XY network of seven spins with a mode that reaches one spin

With Pauli matrices X, Y, Z, and no cut-off on the quanta, whose energy is the unit,
H = h + a†a + gV(a + a†), g = 2,
h = −0.25(X₁X₂ + Y₁Y₂ + X₂X₃ + Y₂Y₃ + X₃X₄ + Y₃Y₄ + X₃X₅ + Y₃Y₅ + X₃X₇ + Y₃Y₇ + X₄X₅ + Y₄Y₅ + X₅X₆ + Y₅Y₆),
V = Z₁.
Enclose the lowest energy E.

Bounds are rounded outwards (lower ones down, upper ones up). Gaps come from the printed numbers.

h has the lowest level −2.203. With |A|² = A†A, dropping |a + gV|² leaves h − 4V² ≥ −6.203, where
V² = 1.
The bound ignores the commutators
C = [h, V] = −0.5i(X₁Y₂ − Y₁X₂),
D = [V, C] = X₁X₂ + Y₁Y₂,
C†C = 0.5 − 0.5Z₁Z₂.

Eigenstates have ⟨[H, Va]⟩ = ⟨(C − V)a − gV²⟩ = 0. Adding cg times this and its adjoint turns the square into |a + g(1 − c)V − gcC|², and leaves h − g²[(1 + c²)V² − c(1 − c)D + c²C†C]. Its lowest level, a lower bound on E for any c, is at least −6.074 at c = 0.02, −6.017 at 0.03, −5.928 at 0.05, −6.046 at 0.1 and −6.391 at 0.15 (near the best of eleven values tried, 40 ms in all). For c = 0.05 the operator is
h − 4.01V² + 0.19D − 0.01C†C = −4.015 − 0.06(X₁X₂ + Y₁Y₂) + 0.005Z₁Z₂ − 0.25(X₂X₃ + Y₂Y₃ + X₃X₄ + Y₃Y₄ + X₃X₅ + Y₃Y₅ + X₃X₇ + Y₃Y₇ + X₄X₅ + Y₄Y₅ + X₅X₆ + Y₅Y₆).

The adiabatic bound works with the coordinate q = (a + a†)/2 instead. The zero-point energy of an oscillator of frequency κ gives a†a ≥ (1 − κ²)q² − (1 − κ)/2, and what is left can be minimized at each q. The lowest level of h + 4qV is concave in q, so it lies above its chords, and its slope is at most 4 in size. At q = 0, ±0.4, …, ±2.4 it is at least −2.203, −3.51, −5.092, −6.685, −8.282, −9.88, −11.479. With κ = 0.05 the worst piece is −1.885 − 3.9975q + 0.9975q² − 0.475, at q ≈ 2.004, so E ≥ −6.366. A finer and wider grid gives −6.365 at κ = 0.05, and a coherent state at q = 2 gives E ≤ −5.879.

Ritz gives −3.506 with 1 quantum, −4.333 with 2, −5.254 with 4, −5.818 with 8 and −5.880190 with 16. From below, E ≥ x if every 128×128 pivot Fₙ = h + n − x − (n + 1)g²VFₙ₊₁⁻¹V is positive, where a completed square shows Fₙ ≥ n/2 for large n. With that and Ritz at 37 quanta, E is in [−5.8802016, −5.8802015] (0.5 s). Relative to the shift from h's level (≈ 3.68) the gaps are 8.8% (square), 1.3% (commutator) and 13% (adiabatic).

uncertified means | h | D | C†C
lowest level at c = 0 | −2.20 | 1.75 | 0.88
at c = 0.05 | −2.13 | 1.14 | 0.64
Ritz state, with ⟨a†a⟩ ≈ 4.0 | −1.89 | 0.07 | 0.52

As g varies, with the lower bounds on the left:
g | square | commutator (c) | adiabatic (κ) | E | coherent state
0.5 | −2.453 | −2.402 (0.25) | −2.540 (0.55) | [−2.351, −2.350] | −2.241
1 | −3.203 | −3.017 (0.2) | −3.343 (0.25) | [−2.930, −2.929] | −2.902
1.5 | −4.453 | −4.184 (0.1) | −4.609 (0.1) | [−4.138, −4.137] | −4.135
2 | −6.203 | −5.928 (0.05) | −6.365 (0.05) | [−5.881, −5.880] | −5.879
3 | −11.203 | −10.886 (0.03) | −11.373 (0.05) | [−10.876, −10.875] | −10.875
4 | −18.203 | −17.926 (0.02) | −18.374 (0) | [−17.874, −17.873] | −17.873